A few dressed operators in place of all of T1 and T2: 7 electrons in 6 orbitals of the aminomethyl radical

The aminomethyl radical (CH₄N, SMILES [CH2]N). Bond lengths in Å: C–N 1.39; C–H3 1.07. We keep 7 electrons in 6 atom-centred combinations of ROHF/cc-pVDZ orbitals of the doublet, and freeze the other 10. They are 1 = sp(C→N), 2 = sp(N→C), 3 = sp(C→H3), 4 = s(H3), 5 = sp(C), 6 = p(N).

H = Σ h_pq E_pq + ½ Σ (pq|rs)(E_pq E_rs − δ_qr E_ps), where E_pq = a_p†a_q + b_p†b_q, and a and b annihilate up and down electrons. Our bounds are for this finite model, defined by these rounded integrals, with h_pq = h_qp, (pq|rs) = (qp|rs) = (rs|pq) and all others zero. Repulsion integrals under 6 were replaced by their mean field. All energies are in millihartree.
h11 = −3222, h22 = −3532, h33 = −3127, h44 = −2336, h55 = −2811, h66 = −2964, h12 = −536, h13 = −163, h14 = −78, h15 = −88, h16 = −78, h23 = −13, h24 = −46, h25 = −29, h26 = 43, h34 = −418, h35 = −15, h36 = −11, h45 = −7, h46 = −15, h56 = −134
(11|11) = 778, (11|22) = 537, (11|33) = 643, (11|44) = 379, (11|55) = 560, (11|66) = 387, (22|22) = 962, (22|33) = 392, (22|44) = 270, (22|55) = 379, (22|66) = 670, (33|33) = 821, (33|44) = 507, (33|55) = 572, (33|66) = 302, (44|44) = 800, (44|55) = 361, (44|66) = 228, (55|55) = 586, (55|66) = 303, (66|66) = 689
(12|12) = 16, (13|13) = 64, (14|14) = 7, (15|15) = 50, (16|16) = 8, (26|26) = 70, (34|34) = 15, (35|35) = 59, (45|45) = 8
(11|12) = 22, (11|13) = 29, (11|14) = 20, (11|15) = 31, (11|16) = 26, (11|26) = 12, (11|34) = −19, (11|35) = −19, (11|45) = 12, (11|56) = 14, (22|12) = 20, (22|13) = 28, (22|14) = 16, (22|15) = 30, (22|23) = −30, (22|25) = −21, (22|26) = 11, (22|34) = −9, (22|35) = −12, (22|45) = 7, (22|56) = 13, (33|12) = −10, (33|13) = 19, (33|16) = 20, (33|23) = 17, (33|34) = 6, (33|36) = 12, (44|13) = 15, (44|14) = −23, (44|15) = −10, (44|16) = 7, (44|23) = 10, (44|34) = 26, (44|36) = 7, (44|45) = −23, (55|13) = −6, (55|14) = 12, (55|15) = 35, (55|16) = 24, (55|23) = 8, (55|26) = 15, (55|34) = −10, (55|35) = 23, (55|45) = 13, (66|13) = 20, (66|14) = 11, (66|15) = 19, (66|16) = −17, (66|23) = −21, (66|25) = −13, (66|26) = −15, (66|35) = −8
(12|13) = 7, (13|23) = −7, (13|35) = −7, (15|16) = 10, (15|26) = 16, (15|35) = 13, (15|45) = 6, (15|56) = 6, (16|26) = 6, (25|26) = 6

Can we bound the energy E of the lowest doublet to within 0.4 with a few well-chosen sums of cubic operators? The variational 2-RDM (two-electron reduced density matrix) lower bound, or bootstrap, is a semidefinite program. Its unknowns are the one- and two-body moments (expectation values), and it minimizes ⟨H⟩ under conditions that the true state meets. The moments that it finds, the minimizer, need not be those of any state. They can be taken real, and averaged over spin rotations. For an open shell, averaging over rotations makes the program smaller but the bound weaker. We start with the sum rules ⟨N⟩ = 7, ⟨E_pq N⟩ = 7⟨E_pq⟩ and ⟨S²⟩ = ¾, and with ⟨O†O⟩ ≥ 0 for every O that removes two electrons (the P condition), adds two (Q) or moves one (G). The three-index conditions T1 and T2 are large, so we impose them only on a few chosen operators, such as eigenvectors of their matrices at the current minimizer. Each can give a separate inequality, or a row of a small matrix, which covers their combinations too. At each step we try further conditions, shortlist them by their results, and from that list keep the cheapest that meets the target, or else the cheapest that gains at least half as much as the best.

For orbital 1, say, α1 = a1†a1, β1 = b1†b1, α1′ = 1 − α1, n1 = E11, m1 = 2 − n1, q1 = n1 − 1, S1 is its spin, and s1 projects on single occupation. A configuration lists the number of electrons in each orbital. The upper bound comes from a trial state, here the lowest doublet eigenvector, at −13777.625. Its main configurations, with their weights rounded down, are 111112 25.8%, 021112 13.0%, 112012 11.6%, 110212 7.0%, 201112 6.9%, 022012 6.4%. Numbers are computed in floating point unless they are called proved. Proved bounds are rounded outwards. Unproved energies and gains can be off by 1 in their last digit, as we round them so that they add up. Working uses the printed numbers, an expectation value given without working uses the unrounded moments, and a 0 may be a small number rounded.

Step 1. P, Q and G give −13783.006, which leaves a gap of 5.381. We show a few of the moments, rounded, in units of 10⁻⁴. We mostly pick ones that differ a lot from the trial state's, or that a test below depends on.
moment | meaning | trial state | minimizer
S1·S5 | spin correlation of sp(C→N) and sp(C) | 242 | 362
S2·S5 | spin correlation of sp(N→C) and sp(C) | −204 | −331
S3·S4 | spin correlation of sp(C→H3) and s(H3) | −4304 | −4376
S3·S5 | spin correlation of sp(C→H3) and sp(C) | 201 | 281
S4·S5 | spin correlation of s(H3) and sp(C) | −213 | −266
E31 | an electron from sp(C→N) to sp(C→H3) | 18 | 4
E31² | a pair from sp(C→N) to sp(C→H3) | −65 | −156
Against the trial state, the minimizer changes the terms of H that move no electrons by −6.92. Among the others, it saves most on moving an electron from sp(C→N) to sp(C→H3) (−0.67), then a pair from sp(C→N) to sp(C→H3) (−0.58), then an electron from sp(C→H3) to sp(C) (−0.39).

Erdahl's T1 condition is ⟨O†O + OO†⟩ ≥ 0 for any sum O of products of three annihilators. The three-body terms cancel. T2 is like T1, but for products of a creator followed by two annihilators.
We count one eigenvector for each spin multiplet, and mark the quartets with a star. T1's lowest eigenvalues are −51, −32, −32, −27, −24, −22, −19, −18. T2's lowest eigenvalues are −59, −56, −51, −50, −46, −43, −40, −39. The lowest eigenvector of T2 begins 0.52 a3†a5b3 + 0.46 a4†a5b4 + 0.26 b3†b5b3 − 0.26 a3†b5a3 − 0.24 a4†b5a4. These terms carry 67% of its weight, and on their own give ⟨O†O + OO†⟩ = 233, so the small terms are what makes it negative.

To find the numbered tests, we scan thousands of simple three-index inequalities at the minimizer, and pick a few that it breaks, favouring short ones with a large estimated gain.

(1) This tests the spins and occupations of sp(C→H3), s(H3) and sp(C) with the T1 operators u = a3a4b5 and v = b3a4a5, writing (u,v) for ⟨u†v + vu†⟩.
(u,u) = ⟨α3α4β5 + α3′α4′β5′⟩ = ⟨¼ + ¼ q3q4 + ¼ q3q5 + ¼ q4q5 + ⅓ S3·S4 − ⅓ S3·S5 − ⅓ S4·S5⟩ = 2500 + ¼(−4113) + ¼(39) + ¼(−92) + ⅓(−4376) − ⅓(281) − ⅓(−266) ≈ −5.2, which is already impossible
(v,v) = ⟨β3α4α5 + β3′α4′α5′⟩ = ⟨¼ + ¼ q3q4 + ¼ q3q5 + ¼ q4q5 − ⅓ S3·S4 − ⅓ S3·S5 + ⅓ S4·S5⟩ = 2500 + ¼(−4113) + ¼(39) + ¼(−92) − ⅓(−4376) − ⅓(281) + ⅓(−266) ≈ 2735
(u,v) = ⟨−a3†b5†b3a5⟩ = ⟨⅔ S3·S5⟩ = ⅔(281) ≈ 187
For O = 14u − v, (O,O) = 196(−5.2) + 2735 − 28(187) ≈ −3520, which is impossible. The trial state gives 1651.

T2′ extends T2 by letting each of its two squares add its own single annihilators, on any of the same orbitals, to O. Three sets in braces give the orbitals for each of O's three factors. Eigenvectors halfway to the trial state are taken at the mean of its moments and the minimizer's.
A condition's cost is its number of Lagrange multipliers: one for an equation or inequality, and r(r + 1)/2 for each spin block with r rows, which makes 2034 for P, Q and G. Its gain is the rise in the bound when we add it and solve again.
To search for good orbitals for a type of condition, we estimate the gains of many choices, solve with up to three of the most promising, and list the best. Other candidates may just take the orbitals of a numbered test. In all we solve with 13 conditions, and list 11.
condition | cost | gain
lowest T1 eigenvector | 1 | 0.657
lowest T2 eigenvector | 1 | 0.799
(1) with any coefficients | 3 | 0.299
6 lowest T1 eigenvectors as separate inequalities | 6 | 1.230
6 lowest T2 eigenvectors as separate inequalities | 6 | 1.445
6 lowest T1 eigenvectors as one matrix | 21 | 1.530
6 lowest T1 eigenvectors halfway to the trial state as one matrix | 21 | 1.935
6 lowest T2 eigenvectors as one matrix | 21 | 1.618
6 lowest T2 eigenvectors halfway to the trial state as one matrix | 21 | 2.128
T2 on {3,4,5}†{5}{3,4} | 99 | 0.414
T2′ on the commutators [H, a_p] | 171 | 0.000
We keep the 6 lowest T2 eigenvectors as separate inequalities, and the gap falls to 3.936.

Step 2.
moment | meaning | trial state | minimizer
s3 | sp(C→H3) singly occupied | 5778 | 5814
s4 | s(H3) singly occupied | 5798 | 5837
S1·S5 | spin correlation of sp(C→N) and sp(C) | 242 | 333
S2·S5 | spin correlation of sp(N→C) and sp(C) | −204 | −288
E31² | a pair from sp(C→N) to sp(C→H3) | −65 | −130

T1's lowest eigenvalues are −28, −25, −22, −18, −17, −16, −15, −14. T2's lowest eigenvalues are −39, −35, −35, −34, −30, −28, −27, −26. The lowest eigenvector of T2 begins 0.21 a3†a5b4 − 0.21 b5†b2b1 + 0.20 a4†a5b3 − 0.20 a4†a5b4 − 0.19 a3†a5b3. These terms carry 20% of its weight, and on their own give ⟨O†O + OO†⟩ = 11.

(2) This tests the amplitude for moving an electron from sp(C→H3) to s(H3) with the T1 operators u = a3a4b4, v = a3b3a4 and w = a3a5b5.
(u,u) = ⟨α3α4β4 + α3′α4′β4′⟩ = ⟨½ − ½ s4 + ½ q3q4⟩ = 5000 − ½(5837) + ½(−4146) = 8.5
(v,v) = ⟨α3β3α4 + α3′β3′α4′⟩ = ⟨½ − ½ s3 + ½ q3q4⟩ = 5000 − ½(5814) + ½(−4146) = 20
(w,w) = ⟨α3α5β5 + α3′α5′β5′⟩ = ⟨½ − ½ s5 + ½ q3q5⟩ = 5000 − ½(8142) + ½(49) = 953.5
(u,v) = ⟨b4†b3 − b4†b3α3 − b4†b3α4⟩ = ⟨−½ E43n4 + ½ E43m3⟩ = −½(4303) + ½(4281) = −11
(u,w) = ⟨a5†b5†b4a4⟩ = ⟨½ E54²⟩ = ½(−109) = −54.5
(v,w) = ⟨−a5†b5†b3a4⟩ = ⟨−½ E53E54⟩ = −½(136) = −68
For O = 11u + 8v + w, (O,O) = 121(8.5) + 64(20) + 953.5 + 176(−11) + 22(−54.5) + 16(−68) = −961, which is impossible. The trial state gives 1221. Mixing in 961/2182 ≈ 44% of the trial state would repair it, so alone it can close at most that much of the gap.

We solve with 11 conditions, and list 10.
condition | cost | gain
lowest T1 eigenvector | 1 | 0.238
(2) alone | 1 | 0.061
6 lowest T1 eigenvectors as separate inequalities | 6 | 0.398
6 lowest T2 eigenvectors as separate inequalities | 6 | 0.615
6 lowest T1 eigenvectors as one matrix | 21 | 0.544
6 lowest T1 eigenvectors halfway to the trial state as one matrix | 21 | 0.795
6 lowest T2 eigenvectors as one matrix | 21 | 0.748
6 lowest T2 eigenvectors halfway to the trial state as one matrix | 21 | 0.893
6 lowest T2 eigenvectors in one matrix with those kept | 78 | 0.986
T2 on {3,4}†{3,5}{4,5} | 126 | 0.090
We keep the 6 lowest T2 eigenvectors as separate inequalities, and the gap falls to 3.321.

Step 3.
moment | meaning | trial state | minimizer
S1·S5 | spin correlation of sp(C→N) and sp(C) | 242 | 308
S2·S5 | spin correlation of sp(N→C) and sp(C) | −204 | −265
S3·S4 | spin correlation of sp(C→H3) and s(H3) | −4304 | −4339
S4·S5 | spin correlation of s(H3) and sp(C) | −213 | −250
E31² | a pair from sp(C→N) to sp(C→H3) | −65 | −131

T1's lowest eigenvalues are −22, −20, −18, −15, −14, −13, −11*, −11. T2's lowest eigenvalues are −31, −29, −27, −26, −23, −23, −22, −20. The lowest eigenvector of T2 begins 0.30 a1†b5a5 − 0.22 a2†a6b5 − 0.19 b5†b5b1 − 0.18 b6†b4b3 + 0.18 a2†b6a5. These terms carry 24% of its weight, and on their own give ⟨O†O + OO†⟩ = 261.

(3) This tests the amplitude for moving an electron from p(N) to sp(C→H3) with the T1 operators u = a3a4a5 and v = a4a5a6.
(u,u) = ⟨α3α4α5 + α3′α4′α5′⟩ = ⟨¼ + ¼ q3q4 + ¼ q3q5 + ¼ q4q5 + ⅓ S3·S4 + ⅓ S3·S5 + ⅓ S4·S5⟩ = −5, which is already impossible
(v,v) = ⟨α4α5α6 + α4′α5′α6′⟩ = ⟨¼ + ¼ q4 + ¼ q5 + ¼ q4q5 − ¼ q4m6 − ¼ q5m6 + ⅓ S4·S5 + ⅓ S4·S6 + ⅓ S5·S6⟩ = 2124
(u,v) = ⟨−a3†a6 + a3†a6α4 + a3†a6α5⟩ = ⟨−⅙ E36 + ⅙ E36q4 + ⅙ E36q5 − ⅙ E46E34 − ⅙ E56E35⟩ = −82
For O = 20u + v, (O,O) = 400(−5) + 2124 + 40(−82) = −3156, which is impossible. The trial state gives 1042. So alone it can close at most 3156/4198 ≈ 75% of the gap.

We solve with 13 conditions, and list 11.
condition | cost | gain
lowest T1 eigenvector | 1 | 0.183
(3) alone | 1 | 0.083
6 lowest T1 eigenvectors as separate inequalities | 6 | 0.349
6 lowest T2 eigenvectors as separate inequalities | 6 | 0.504
12 lowest T1 eigenvectors as separate inequalities | 12 | 0.426
12 lowest T2 eigenvectors as separate inequalities | 12 | 0.615
6 lowest T1 eigenvectors as one matrix | 21 | 0.420
6 lowest T2 eigenvectors as one matrix | 21 | 0.626
T1 on {4}{3,4,5}{3,4,6} | 61 | 0.156
6 lowest T2 eigenvectors in one matrix with those kept | 171 | 1.076
T2′ on the commutators [H, a_p] | 171 | 0.000
We keep the 12 lowest T2 eigenvectors as separate inequalities, and the gap falls to 2.706.

Step 4.
moment | meaning | trial state | minimizer
S2·S5 | spin correlation of sp(N→C) and sp(C) | −204 | −230
S3·S4 | spin correlation of sp(C→H3) and s(H3) | −4304 | −4330
S4·S6 | spin correlation of s(H3) and p(N) | −9 | 6
E53 | an electron from sp(C→H3) to sp(C) | 427 | 450
E36E53 | electrons from p(N) to sp(C→H3) and from sp(C→H3) to sp(C) | −1948 | −2001
Against the trial state, the minimizer changes the terms of H that move no electrons by −1.97. Among the others, it saves most on moving an electron from sp(C→H3) to sp(C) (−0.38), then a pair from sp(C→N) to sp(C→H3) (−0.37), then an electron from p(N) to sp(C) (−0.21).

T1's lowest eigenvalues are −18, −13, −12, −9.7, −8.2, −7.4, −7.0, −6.8*. T2's lowest eigenvalues are −25, −21, −20, −19, −19, −16, −16, −15. The lowest eigenvector of T2 begins 0.38 a3†a5b3 + 0.31 a4†a5b4 − 0.22 a3†b5a3 − 0.18 a4†b5a4 − 0.17 a1†a5b1. These terms carry 35% of its weight, and on their own give ⟨O†O + OO†⟩ = 494.

(4) This tests the amplitude for moving an electron from p(N) to sp(C) with the T1 operators u = a3a4a5 and v = a3a4a6.
(u,u) = ⟨α3α4α5 + α3′α4′α5′⟩ = ⟨¼ + ¼ q3q4 + ¼ q3q5 + ¼ q4q5 + ⅓ S3·S4 + ⅓ S3·S5 + ⅓ S4·S5⟩ = 2
(v,v) = ⟨α3α4α6 + α3′α4′α6′⟩ = ⟨¼ + ¼ q3 + ¼ q4 + ¼ q3q4 − ¼ q3m6 − ¼ q4m6 + ⅓ S3·S4 + ⅓ S3·S6 + ⅓ S4·S6⟩ = 27
(u,v) = ⟨−a5†a6 + a5†a6α3 + a5†a6α4⟩ = ⟨−⅙ E56 + ⅙ E56q3 + ⅙ E56q4 − ⅙ E36E53 − ⅙ E46E54⟩ = 13
For O = 3u − v, (O,O) = 9(2) + 27 − 6(13) = −33, which is impossible. The trial state gives 24.5. So alone it can close at most 33/57.5 ≈ 57% of the gap.

We solve with 11 conditions, and list 10.
condition | cost | gain
(4) alone | 1 | 0.014
6 lowest T1 eigenvectors as separate inequalities | 6 | 0.221
6 lowest T2 eigenvectors as separate inequalities | 6 | 0.232
6 lowest T1 eigenvectors as one matrix | 21 | 0.301
6 lowest T1 eigenvectors halfway to the trial state as one matrix | 21 | 0.397
6 lowest T2 eigenvectors as one matrix | 21 | 0.313
6 lowest T2 eigenvectors halfway to the trial state as one matrix | 21 | 0.406
T2 on {1,5,6}†{4}{3,4} | 51 | 0.002
12 lowest T1 eigenvectors as one matrix | 58 | 0.436
6 lowest T2 eigenvectors in one matrix with those kept | 436 | 1.005
We keep the 6 lowest T2 eigenvectors in one matrix with those kept, and the gap falls to 1.701.

Step 5.
moment | meaning | trial state | minimizer
S2·S5 | spin correlation of sp(N→C) and sp(C) | −204 | −220
S3·S6 | spin correlation of sp(C→H3) and p(N) | 7 | −10
S4·S6 | spin correlation of s(H3) and p(N) | −9 | 14
E31 | an electron from sp(C→N) to sp(C→H3) | 18 | 45
E53 | an electron from sp(C→H3) to sp(C) | 427 | 441

T1's lowest eigenvalues are −5.8, −4.5, −4.4, −3.9, −3.5, −3.0, −2.8, −2.5*. T2's lowest eigenvalues are −8.5, −8.0, −7.4, −7.0, −6.7, −6.5, −6.3, −6.1. The lowest eigenvector of T2 begins 0.21 a2†b3a3 − 0.20 a2†b4a4 − 0.19 a1†b5a5 + 0.19 b1†b4b3 + 0.18 a2†b1a1. These terms carry 19% of its weight, and on their own give ⟨O†O + OO†⟩ = 194.

condition | cost | gain
lowest T1 eigenvector | 1 | 0.039
6 lowest T1 eigenvectors as separate inequalities | 6 | 0.150
6 lowest T2 eigenvectors as separate inequalities | 6 | 0.190
12 lowest T1 eigenvectors as separate inequalities | 12 | 0.172
6 lowest T1 eigenvectors as one matrix | 21 | 0.218
6 lowest T2 eigenvectors as one matrix | 21 | 0.248
6 lowest T2 eigenvectors halfway to the trial state as one matrix | 21 | 0.332
6 lowest T2 eigenvectors in one matrix with those kept | 631 | 0.382
We keep the 6 lowest T2 eigenvectors halfway to the trial state as one matrix, and the gap falls to 1.369.

Step 6.
moment | meaning | trial state | minimizer
S3·S6 | spin correlation of sp(C→H3) and p(N) | 7 | −8
S4·S5 | spin correlation of s(H3) and sp(C) | −213 | −234
S4·S6 | spin correlation of s(H3) and p(N) | −9 | 9
E31 | an electron from sp(C→N) to sp(C→H3) | 18 | 40
E56 | an electron from p(N) to sp(C) | 3779 | 3803

T1's lowest eigenvalues are −5.5, −4.4, −3.9, −3.3, −3.0, −2.9*, −2.4, −1.9. T2's lowest eigenvalues are −7.6, −6.8, −6.5, −6.4, −5.9, −5.8, −5.0, −4.9. The lowest eigenvector of T2 begins 0.30 b6†b2b1 + 0.22 a1†b2a2 − 0.20 b5†b2b1 + 0.19 b2†b2b1 + 0.18 a6†a2b1. These terms carry 25% of its weight, and on their own give ⟨O†O + OO†⟩ = 683.

condition | cost | gain
lowest T1 eigenvector | 1 | 0.026
lowest T2 eigenvector | 1 | 0.071
6 lowest T1 eigenvectors as separate inequalities | 6 | 0.117
6 lowest T2 eigenvectors as separate inequalities | 6 | 0.128
6 lowest T1 eigenvectors as one matrix | 16 | 0.133
6 lowest T1 eigenvectors halfway to the trial state as one matrix | 16 | 0.148
6 lowest T2 eigenvectors as one matrix | 21 | 0.163
6 lowest T2 eigenvectors in one matrix with those kept | 862 | 0.398
We keep the 6 lowest T2 eigenvectors in one matrix with those kept, and the gap falls to 0.971.

We stop here, at our limit of six steps.

These six additions cost 1343, and fall short of the target. Leaving out each addition in turn would lose 0.000, 0.000, 0.000, 0.000, 0.000 and 0.398. For comparison, P, Q and G would leave 1.369 with all of T1 at a cost of 2695, or 0.099 with all of T2′ at a cost of 30201.

For the member of the multiplet with Sz = S, which S₊ annihilates, instead of the average over rotations, P, Q and G alone would cost 5772 and leave an energy gap of 2.084.

For the conditions that we kept, the Lagrange multipliers write H as a constant plus terms with nonnegative expectation values (a sum-of-squares certificate, too long to print). Rounding them and the trial state, checking in exact arithmetic and rounding the result outwards proves −13778.596 ≤ E ≤ −13777.625.
Evaluating the certificate in the trial state shows where the remaining gap is, rounded so as to add up: 0.009 in P, 0.105 in Q, 0.243 in G and 0.614 in step 6's addition. The other conditions have under 0.001 each.